A Delsarte–Yudin test of an extended cyclic code of length 9 and dimension 3 over GF(3) with all antipodes as a ground state of 1/r² on S¹⁷

N = 54 classical particles lie on the unit sphere in ℝ¹⁸, and r is the chord between two. The energy E sums 1/r² over all 1431 pairs, and E₀ is its minimum. The candidate is the sequences of length 8 over GF(3) that obey the linear recurrence with characteristic polynomial z³ + z² + 1, each followed by its sum, with each symbol replaced by a vertex of an equilateral triangle centred at 0 and the whole vector normalized, together with their negatives.

Bounds are rounded outwards (lower ones down, upper ones up). Unlike other decimals, differences from a bound (also as percentages) use its printed value.

Words that differ in w places have the inner product 1 − (1/6)w. The code is linear, and listing it gives each word's partners as 24 at w = 6, 2 at w = 9. The negatives repeat each count with the opposite sign.

With t = x·y = 1 − r²/2, a pair has f(t) = 1/(2 − 2t). The zonal polynomials of S¹⁷ are P₁ = t, P₂ = (18t² − 1)/17, P₃ = (20t³ − 3t)/17, P₄ = (440t⁴ − 120t² + 3)/323, … Decimals are calculated from unrounded values, and then rounded.
t | partners n | f | P₂ | P₃ | P₄
−1 | 1 | 1/4 | 1 | −1 | 1
−1/2 | 2 | 1/3 | 7/34 | −1/17 | 1/646
0 | 48 | 1/2 | −1/17 | 0 | 3/323
1/2 | 2 | 1 | 7/34 | 1/17 | 1/646
So E/N = ½ Σ n f = 323/24. The candidate's structure factors S_k = 1 + Σ n P_k are S₁ = 0, S₂ = 0, S₃ = 0, S₄ = 792/323, so it's a 3-design. Any configuration's S_k are sums of squares, and for h = Σ c_k P_k,
2E/N = 54c₀ − h(1) + Σ n (f − h) + Σ_(k≥1) c_k S_k.
A bound needs h ≤ f and c₁, c₂, … ≥ 0.

Interpolating f at its own −1, −1/2, −1/2, 0, 0, 1/2, 1/2 gives Newton coefficients 1/4, 1/6, 1/9, 1/9, 1/9, 2/9, 4/9, and h = 18983/35640 + (197/330) P₁ + (2329/3564) P₂ + (187/270) P₃ + (969/1430) P₄ + (323/594) P₅ + (2261/10296) P₆. It proves E₀/N ≥ 12.422, and misses the candidate by (c₄S₄ + c₆S₆)/2 ≈ 1.04.

In an ideal 3-design, the 53 partners would have Σt = −1, Σt² = 2, Σt³ = −1. Gauss quadrature puts them at the roots of 35t² + 17t − 1, that is at −0.5387, 0.053, with weights 6.44, 46.56. Let h touch f nearby. The divided differences of f at −1/2, −1/2, 0, 0 are
order 0: 1/3, 1/3, 1/2, 1/2
order 1: 2/9, 1/3, 1/2
order 2: 2/9, 1/3
order 3: 2/9
Newton's products expand as
t + 1/2 = 1/2 + P₁
(t + 1/2)² = 11/36 + P₁ + (17/18) P₂
(t + 1/2)²t = 1/18 + (2/5) P₁ + (17/18) P₂ + (17/20) P₃
So h = 85/162 + (8/15) P₁ + (34/81) P₂ + (17/90) P₃. The slack f − h = (2/9)(t + 1/2)²t²/(1 − t) is nonnegative on [−1, 1). Hence E₀/N ≥ (54c₀ − h(1))/2 = (54 × 85/162 − 5/3)/2, and
13.333 ≤ E₀/N ≤ 13.459.

These bounds differ by 0.126, which is 19% of the 0.675 saved over random positions. Of the slack, 11.1% comes from t = −1 and 88.9% from t = 1/2. The candidate is not a ground state: numerical descent reaches a verified E/N ≤ 13.368, which is below the candidate's E/N by 0.0903, or 72% of the gap. So 13.333 ≤ E₀/N ≤ 13.368.

Lower degrees give 13.00 (degree 1, contacts at −0.019) and 13.25 (degree 2, contacts at −1, 0.019).